Raising a 2-RDM bound without knowing the answer: 9 electrons in 8 orbitals of Cl···F···NH₂ with F 2.00 Å from Cl and 1.69 Å from N

The reacting complex Cl···F···NH₂, with F 2.00 Å from Cl and 1.69 Å from N, in a straight line. Its heavy atoms lie in the xy plane. We keep 9 electrons in 8 localized ROHF/def2-SVP orbitals of the doublet, and freeze the other 26. Filled in the mean field: 1 = s(Cl), 2 = σ(F–N), 3 = pz(Cl), 4 = p(Cl). Half filled: 5 = p′(Cl). Empty: 6 = σ*(F–N), 7 = outer hybrid(Cl), 8 = outer hybrid′(Cl). Outer orbitals lie beyond the valence shells.

H = Σ h_pq E_pq + ½ Σ (pq|rs)(E_pq E_rs − δ_qr E_ps), where E_pq = a_p†a_q + b_p†b_q, and a and b annihilate up and down electrons. Our bounds are for this finite model, defined by these rounded integrals, with h_pq = h_qp, (pq|rs) = (qp|rs) = (rs|pq) and all others zero. Repulsion integrals under 15 were replaced by their mean field. All energies are in millihartree.
h11 = −4414, h22 = −3029, h33 = −3735, h44 = −3735, h55 = −3641, h66 = −2179, h77 = −2790, h88 = −2791, h12 = 63, h15 = −101, h16 = −114, h24 = −1, h25 = 360, h26 = −372, h37 = −459, h48 = −458, h56 = −346, h68 = −1
(11|11) = 581, (11|22) = 237, (11|33) = 533, (11|44) = 533, (11|55) = 509, (11|66) = 197, (11|77) = 541, (11|88) = 541, (22|22) = 666, (22|33) = 229, (22|44) = 229, (22|55) = 278, (22|66) = 574, (22|77) = 240, (22|88) = 240, (33|33) = 535, (33|44) = 475, (33|55) = 456, (33|66) = 191, (33|77) = 526, (33|88) = 478, (44|44) = 535, (44|55) = 456, (44|66) = 191, (44|77) = 478, (44|88) = 526, (55|55) = 491, (55|66) = 243, (55|77) = 488, (55|88) = 488, (66|66) = 633, (66|77) = 199, (66|88) = 199, (77|77) = 568, (77|88) = 510, (88|88) = 568
(13|13) = 117, (14|14) = 117, (15|15) = 107, (17|17) = 51, (18|18) = 51, (25|25) = 34, (26|26) = 191, (34|34) = 30, (35|35) = 29, (37|37) = 92, (45|45) = 29, (48|48) = 92, (56|56) = 41, (57|57) = 61, (58|58) = 61, (78|78) = 29
(11|16) = 20, (11|25) = −71, (11|26) = 31, (11|37) = 76, (11|48) = 76, (11|56) = 75, (22|15) = 51, (22|25) = 61, (22|26) = 141, (22|37) = 36, (22|48) = 36, (22|56) = −23, (33|16) = 20, (33|25) = −61, (33|26) = 31, (33|37) = 70, (33|48) = 62, (33|56) = 65, (44|16) = 20, (44|25) = −61, (44|26) = 31, (44|37) = 63, (44|48) = 70, (44|56) = 65, (55|16) = 15, (55|25) = −58, (55|26) = 32, (55|37) = 63, (55|48) = 62, (55|56) = 62, (66|15) = 38, (66|25) = 79, (66|37) = 25, (66|48) = 25, (66|56) = −73, (77|12) = −19, (77|15) = 33, (77|16) = 26, (77|25) = −69, (77|26) = 33, (77|37) = 100, (77|48) = 84, (77|56) = 73, (88|12) = −19, (88|15) = 33, (88|16) = 26, (88|25) = −69, (88|26) = 33, (88|37) = 84, (88|48) = 99, (88|56) = 73
(12|15) = −22, (12|37) = −16, (12|48) = −16, (13|17) = 23, (13|57) = 71, (13|67) = 18, (14|18) = 23, (14|58) = 71, (14|68) = 18, (15|16) = 19, (15|37) = 68, (15|48) = 68, (16|37) = 18, (16|48) = 18, (17|35) = 33, (17|57) = 22, (18|45) = 33, (18|58) = 22, (25|56) = −29, (26|56) = 52, (34|78) = 24, (37|48) = 66, (57|67) = 15, (58|68) = 15

We want a good lower bound on the energy E of the lowest doublet, and will compare with a trial state only at the end. The variational 2-RDM (two-electron reduced density matrix) lower bound, or bootstrap, is a semidefinite program. Its unknowns are the one- and two-body moments (expectation values), and it minimizes ⟨H⟩ under conditions that the true state meets. The moments that it finds, the minimizer, need not be those of any state. They can be taken real, and averaged over spin rotations and the changes of orbitals' signs that leave H unchanged. For an open shell, averaging over rotations makes the program smaller but the bound weaker. We start with the sum rules ⟨N⟩ = 9, ⟨E_pq N⟩ = 9⟨E_pq⟩ and ⟨S²⟩ = ¾, and with ⟨O†O⟩ ≥ 0 for every O that removes two electrons (the P condition), adds two (Q) or moves one (G). At each step we try further conditions, going on to larger ones, up to a limit, if none gains much. We shortlist them by their results, and from that list keep the cheapest that gains at least two thirds as much as the best.

For orbital 1, say, α1 = a1†a1, β1 = b1†b1, α1′ = 1 − α1, n1 = E11, m1 = 2 − n1, q1 = n1 − 1, S1 is its spin, and z1, s1 and d1 project on zero, single and double occupation. Numbers are computed in floating point unless they are called proved. Proved bounds are rounded outwards. Unproved energies and gains can be off by 1 in their last digit, as we round them so that they add up. Working uses the printed numbers, an expectation value given without working uses the unrounded moments, and a 0 may be a small number rounded.

Step 1. P, Q and G give −19618.093. We show a few of the moments, rounded, in units of 10⁻⁴.
moment | meaning | minimizer
n6 | electrons in σ*(F–N) | 1110
m2 | holes in σ(F–N) | 947
q5 | excess electrons in p′(Cl) | 688
m2n6 | holes in σ(F–N) times electrons in σ*(F–N) | 1781
m4q5 | holes in p(Cl) times excess electrons in p′(Cl) | 351
m3q5 | holes in pz(Cl) times excess electrons in p′(Cl) | 350
S5·S6 | spin correlation of p′(Cl) and σ*(F–N) | −118
S2·S5 | spin correlation of σ(F–N) and p′(Cl) | −113
S4·S6 | spin correlation of p(Cl) and σ*(F–N) | 67
E62² | a pair from σ(F–N) to σ*(F–N) | −3649
E73E84 | electrons from pz(Cl) to outer hybrid(Cl) and from p(Cl) to outer hybrid′(Cl) | −1093
E84² | a pair from p(Cl) to outer hybrid′(Cl) | −969

Erdahl's T1 condition is ⟨O†O + OO†⟩ ≥ 0 for any sum O of products of three annihilators. The three-body terms cancel. T2 is like T1, but for products of a creator followed by two annihilators. The negative eigenvalues of the whole T1 matrix, over spin orbitals, add up to −2723 in those units, with most weight on products of the orbitals 256 (13%), 137 (6%), 148 (6%) and 246 (4%). Those of T2 add up to −9956, led by 6†56 (6%), 6†26 (4%), 5†26 (3%) and 2†26 (3%).

To find the numbered tests, we scan thousands of simple inequalities at the minimizer, and pick a few that it breaks, favouring short ones with a large estimated gain.

(1) The spin of s(Cl) can't pair fully with pz(Cl), p(Cl) and p′(Cl) at once. They have spin j ≤ 3/2, and its product with a spin ½ is at least −(j + 1)/2. So S1·(S3 + S4 + S5) ≥ −(5/4) s1.
⟨(5/4) s1 + S1·S3 + S1·S4 + S1·S5⟩ = (5/4)(28) + (−42) + (−43) + (−29) = −79, which is impossible.

(2) An odd number of electrons in p(Cl) leaves a net spin. With Y = m4 − 1 and T = S4 + 2 S8, Y + 2Tz is odd, so its square is at least 1, and averaging over rotations gives 3Y² + 4T² ≥ 3.
⟨Y²⟩ = ⟨1 − m4 + 2 z4⟩ = 10000 − 491 + 2(27) = 9563
⟨T²⟩ = ⟨¾ s4 + 3 s8 + 4 S4·S8⟩ = ¾(437) + 3(7) + 4(−31) ≈ 225
⟨3Y² + 4T² − 3⟩ = 3(9563) + 4(225) − 30000 = −411, which is impossible.

Braces limit O to some orbitals. Three sets in braces give the orbitals for each of O's three factors. We can ask that a few orbitals have a positive reduced density matrix, with only the electron numbers and spins that the other orbitals can complete. Its higher moments are new unknowns, shared with any other condition on those orbitals. The Brillouin conditions are ⟨[H, E_pq]⟩ = 0, which holds in any eigenstate.
A condition's cost is its number of Lagrange multipliers: one for an equation or inequality, and r(r + 1)/2 for each spin block with r rows, which makes 6304 for P, Q and G. Its least eigenvalue is that of its matrix at the current minimizer, in the moments' units, with a row for each distinct product of operators. Its gain is the rise in the bound when we add it and solve again. A density matrix has a row for each allowed state. Higher moments are chosen to make the least eigenvalue as large as possible, even where kept conditions share them.
To search for good orbitals for a type of condition, we estimate the gains of many choices, solve with up to three of the most promising, and list the best. Other candidates may just take the orbitals of a numbered test. In all we solve with 10 conditions, and list 8.
condition | cost | least eigenvalue | gain
(2) alone | 1 | – | 0.353
(1) alone | 1 | – | 0.818
density matrix of {4,8} | 15 | −4.3 | 0.639
Brillouin conditions | 28 | – | 0.000
T2 on {3,7} | 39 | −17 | 0.358
T2 on {7,8}†{3,4}{7,8} | 172 | −39 | 4.409
T1 on {1,4,5,8} | 220 | −32 | 1.511
density matrices of {2,5,6}, {3,7,8} and {4,7,8} | 315 | −13 | 6.424
Nothing comes from the Brillouin conditions, since P, Q and G are the same in any orbitals, so that no rotation of the minimizer can lower its energy. We keep T2 on {7,8}†{3,4}{7,8}, and the bound rises to −19613.684.

Step 2. The unit is now 10⁻³. From here on we mostly pick moments that have changed a lot, or that a test below depends on.
moment | meaning | last minimizer | minimizer
m1 | holes in s(Cl) | 12 | 9
q5 | excess electrons in p′(Cl) | 69 | 30
s5 | p′(Cl) singly occupied | 913 | 955
S1·S2 | spin correlation of s(Cl) and σ(F–N) | 0 | −1
E65 | an electron from p′(Cl) to σ*(F–N) | −95 | −99

The negative eigenvalues of T1 add up to −173, led by 256 (28%), 178 (6%), 266 (5%) and 148 (5%). Those of T2 add up to −691, led by 6†56 (9%), 6†26 (6%), 2†25 (5%) and 2†26 (5%).

(3) While s(Cl) holds one electron, the other orbitals have spin 0 or 1, to make ½ in all. Then S1·S = ½(S² + S1² − (S − S1)²) is ¾ or −¼. So S1·S ≥ −¼ s1.
⟨S1·S⟩ = ⟨¾ s1 + S1·S2 + S1·S3 + S1·S4 + S1·S5 + S1·S6 + S1·S7 + S1·S8⟩ = ¾(2) + (−1) + (−3) + (−3) + (−2) + (−1) + 0 + 1 = −7.5
⟨¼ s1 + S1·S⟩ = ¼(2) + (−7.5) = −7, which is impossible.

(4) W = 2 S1·S4 + S1·S3 vanishes unless s(Cl) has an unpaired electron. If only orbital 4 has one too, W ≥ −3/2, and if only 3 has, W ≥ −¾. If both have, W is ¾ in the quartet and −¾ ± ½√3 in the doublets. So, rounding down, W ≥ −(13/8) s1.
⟨(13/8) s1 + 2 S1·S4 + S1·S3⟩ = (13/8)(2) + 2(−3) + (−3) = −5.75, which is impossible.

T2′ extends T2 by letting each of its two squares add its own single annihilators, on any of the same orbitals, to O. A triangle inequality says that the probabilities of an occupation pattern on three spin orbitals and of its opposite have a nonnegative sum.
We solve with 25 conditions, and list 12. From a long list like this one we also drop some at random, but never the best of all.
condition | cost | least eigenvalue | gain
(3) alone | 1 | – | 0.390
(3) for every choice of orbitals | 8 | – | 0.390
density matrix of {1,3,4} | 105 | −0.14 | 0.666
density matrices of {2,5,6}, {3,7,8} and {4,7,8} | 315 | −1.2 | 3.155
(4) for every choice of orbitals | 336 | – | 0.520
density matrices of {1,2,4}, {1,3,4}, {1,4,7} and {2,5,6} | 420 | −1.2 | 3.477
T2′ on {2,5,6}†{2,6}{5,6} | 423 | −15 | 2.386
T1 on {1,3,4,7,8} | 875 | −2.8 | 2.525
all triangle inequalities | 1120 | −6.1 | 1.661
density matrices of {2,5,6,7} and {2,5,6,8} | 1888 | −0.33 | 3.418
T1 on {1,3,4,5,7,8} | 2695 | −3.1 | 3.218
T1 on {3,6,8}{1,2,3,4}{2,3,4,5,6,7} | 5811 | −6.5 | 3.908
We keep the density matrices of {2,5,6}, {3,7,8} and {4,7,8}, and the bound rises to −19610.529.

Step 3. The unit is now 10⁻⁴.
moment | meaning | last minimizer | minimizer
m1 | holes in s(Cl) | 89 | 90
m2q5 | holes in σ(F–N) times excess electrons in p′(Cl) | 154 | −26
S1·S4 | spin correlation of s(Cl) and p(Cl) | −33 | −31
S5·S6 | spin correlation of p′(Cl) and σ*(F–N) | −151 | −15
E21E51 | electrons from s(Cl) to σ(F–N) and from s(Cl) to p′(Cl) | −80 | −38

The negative eigenvalues of T1 add up to −1032, led by 178 (10%), 256 (8%), 148 (5%) and 137 (5%). Those of T2 add up to −3976, led by 1†17 (3%), 1†18 (3%), 1†15 (3%) and 1†34 (3%).

(5) W = 3 S1·S3 + 2 S1·S4 vanishes unless s(Cl) has an unpaired electron. If only orbital 3 has one too, W ≥ −9/4, and if only 4 has, W ≥ −3/2. If both have, W is 5/4 in the quartet and −5/4 ± ½√7 in the doublets. So, rounding down, W ≥ −(21/8) s1.
⟨(21/8) s1 + 3 S1·S3 + 2 S1·S4⟩ = (21/8)(30) + 3(−30) + 2(−31) ≈ −73, which is impossible.

Three-positivity is ⟨O†O⟩ ≥ 0 for every O with terms of degree one and three, with the three-body moments as new unknowns.
We solve with 13 conditions, and list 9.
condition | cost | least eigenvalue | gain
(5) alone | 1 | – | 0.268
density matrix of {1,3,4} | 105 | −0.99 | 0.373
T1 on {1,3,4,7,8} | 875 | −13 | 1.632
three-positivity on {1,3,4} | 1094 | −7.0 | 0.286
all triangle inequalities | 1120 | −12 | 0.815
T2 on {1,4,5,8} | 2380 | −12 | 0.772
three-positivity on {1,4,5,8} | 5732 | −31 | 2.148
T2 on {1,5,6,7,8}†{1,7,8}{1,3,4,5} | 8210 | −21 | 2.505
all of T1 | 15792 | −45 | 3.914
We keep all of T1, and the bound rises to −19606.615.

Step 4.
moment | meaning | last minimizer | minimizer
n7 | electrons in outer hybrid(Cl) | 109 | 91
q5 | excess electrons in p′(Cl) | 197 | 57
s5 | p′(Cl) singly occupied | 9597 | 9770
E34E87 | electrons from p(Cl) to pz(Cl) and from outer hybrid(Cl) to outer hybrid′(Cl) | −95 | −75
E73E15 | electrons from pz(Cl) to outer hybrid(Cl) and from p′(Cl) to s(Cl) | 50 | 49

The negative eigenvalues of T2 add up to −741, led by 1†34 (5%), 8†48 (4%), 7†37 (4%) and 1†17 (3%).

(6) This tests the amplitude for moving two electrons from s(Cl) and pz(Cl) to p′(Cl) and outer hybrid(Cl) with the T2 operators u = b7†a3a7, v = b5†a1a7 and w = b1†a5a7, writing (u,v) for ⟨u†v + vu†⟩.
(u,u) = ⟨α3α7β7′ + α3′α7′β7⟩ = ⟨½ n7 − d7 + ⅔ S3·S7⟩ = ½(91) − 24 + ⅔(−27) = 3.5
(v,v) = ⟨α1β5′α7 + α1′β5α7′⟩ = ⟨¼ m1 + ¼ n7 + ¼ m1q5 − ¼ m1n7 − ¼ q5n7 + ⅓ S1·S5 + ⅓ S1·S7 + ⅓ S5·S7⟩ = ¼(87) + ¼(91) + ¼(71) − ¼(69) − ¼(43) + ⅓(−7) + ⅓(4) + ⅓(−5) ≈ 32
(w,w) = ⟨β1′α5α7 + β1α5′α7′⟩ = ⟨½ − ¼ m1 − ½ q5 − ¼ n7 + ¼ m1q5 + ¼ m1n7 + ¼ q5n7 + ⅓ S1·S5 + ⅓ S1·S7 + ⅓ S5·S7⟩ = 5000 − ¼(87) − ½(57) − ¼(91) + ¼(71) + ¼(69) + ¼(43) + ⅓(−7) + ⅓(4) + ⅓(−5) ≈ 4970
(u,v) = ⟨−a1†b7†b5a3⟩ = ⟨−⅓ E13E75 − ⅙ E73E15⟩ = −⅓(−46) − ⅙(49) ≈ 7.2
(u,w) = ⟨−a5†b7†b1a3⟩ = ⟨−⅙ E51E73 − ⅓ E71E53⟩ = −⅙(−540) − ⅓(−275) ≈ 182
(v,w) = ⟨−a5†b5†b1a1⟩ = ⟨−½ E51²⟩ = −½(−30) = 15
For O = 20u − 4v − w, (O,O) = 400(3.5) + 16(32) + 4970 − 160(7.2) − 40(182) + 8(15) = −1430, which is impossible.

Doublet or quartet limits O to that spin.
We solve with 8 conditions, and list 7.
condition | cost | least eigenvalue | gain
(6) with any coefficients | 6 | −4.8 | 0.157
density matrix of {1,3,5,7} | 944 | −0.24 | 0.999
all triangle inequalities | 1120 | −3.0 | 0.022
density matrices of {1,3,5,7} and {1,4,5,8} | 1888 | −0.24 | 2.259
quartet T2 on {1,3,4,5,7,8} | 4095 | −7.2 | 0.687
T2 on {1,5,6,7,8}†{1,7,8}{1,3,4,5} | 8210 | −9.9 | 0.776
T2 on {1,2,5,6,7,8}†{3,4,7,8}{1,3,4,5,7} | 20961 | −11 | 1.007
The last addition has cut the gain of all triangle inequalities from 0.815 to 0.022. We keep the density matrices of {1,3,5,7} and {1,4,5,8}, and the bound rises to −19604.356.

Step 5.
moment | meaning | last minimizer | minimizer
m1 | holes in s(Cl) | 87 | 60
n6 | electrons in σ*(F–N) | 984 | 955
q5 | excess electrons in p′(Cl) | 57 | −17
s5 | p′(Cl) singly occupied | 9770 | 9840
E73² | a pair from pz(Cl) to outer hybrid(Cl) | −760 | −778

The negative eigenvalues of T2 add up to −470, led by 6†56 (5%), 2†26 (5%), 1†14 (5%) and 1†13 (5%).

(7) An odd number of electrons in s(Cl), σ(F–N), p′(Cl) and σ*(F–N) leaves a net spin. With Y = m1 + m2 − q5 − n6 and T = S1 + S2 + S5 + S6, Y + 2Tz is odd, so 3Y² + 4T² ≥ 3.
⟨Y²⟩ = ⟨1 + m1 + m2 + n6 + 2 z1 + 2 z2 − s5 + 2 d6 + 2 m1m2 − 2 m1q5 − 2 m1n6 − 2 m2q5 − 2 m2n6 + 2 q5n6⟩ = 57
⟨T²⟩ = ⟨¾ s1 + ¾ s2 + ¾ s5 + ¾ s6 + 2 S1·S2 + 2 S1·S5 + 2 S1·S6 + 2 S2·S5 + 2 S2·S6 + 2 S5·S6⟩ = 7407
⟨3Y² + 4T² − 3⟩ = 3(57) + 4(7407) − 30000 = −201, which is impossible.

condition | cost | least eigenvalue | gain
(7) alone | 1 | – | 0.050
Brillouin conditions | 28 | – | 0.006
density matrices of {1,2,3}, {1,2,4}, {3,6,7} and {4,6,8} | 420 | −0.29 | 0.011
density matrix of {1,2,5,6} | 944 | −0.31 | 0.528
all triangle inequalities | 1120 | 0.39 | 0.000
T2 on {1,2,5,6,7,8}†{3,4,7,8}{1,3,4,5,7} | 20961 | −5.9 | 0.067
three-positivity on {1,2,5,6,8} | 21330 | −20 | 0.489
T2 on {1,2,4,5,6,8} | 27531 | −12 | 0.208
We keep the density matrix of {1,2,5,6}, and the bound rises to −19603.828.

We stop here, as the conditions' gains have become small next to their total so far.

How much is still missing? The bound has risen by 14.265, while the sum of T2's negative eigenvalues, in units of 10⁻⁴, has gone from −9956 to −230. But that sum can't see what T2 itself misses, so a small one doesn't mean a small gap. To know, we need an upper bound.
A configuration lists the number of electrons in each orbital. The upper bound comes from a trial state, here the lowest doublet eigenvector, at −19602.440. Its main configurations, with their weights rounded down, are 22221000 93.3%, 20221200 3.1%, 21221100 1.5%, 21220200 0.45%, 22220100 0.35%, 22111011 0.24%. So the gap was 15.653 and is now 1.388, with 91% of it closed.

These five additions cost 19111. Leaving out each addition in turn would lose 0.000, 0.000, 0.638, 2.284 and 0.528. So the density matrices of {2,5,6}, {3,7,8} and {4,7,8}, for one, could now be dropped. For comparison, P, Q and G would leave 5.946 with all of T1 at a cost of 15792, or 0.285 with all of T2′ at a cost of 164856.

For the member of the multiplet with Sz = S, which S₊ annihilates, instead of the average over rotations, P, Q and G alone would cost 18200 and leave an energy gap of 7.160.

For the conditions that we kept, the Lagrange multipliers write H as a constant plus terms with nonnegative expectation values (a sum-of-squares certificate, too long to print). Rounding them and the trial state, checking in exact arithmetic and rounding the result outwards proves −19603.829 ≤ E ≤ −19602.439.
Evaluating the certificate in the trial state shows where the remaining gap is, rounded so as to add up: 0.041 in P, 0.063 in Q, 0.263 in G, 0.010 in T2 on {7,8}†{3,4}{7,8}, 0.001 in the density matrices of {2,5,6}, {3,7,8} and {4,7,8}, 0.503 in all of T1, 0.404 in the density matrices of {1,3,5,7} and {1,4,5,8} and 0.103 in the density matrix of {1,2,5,6}.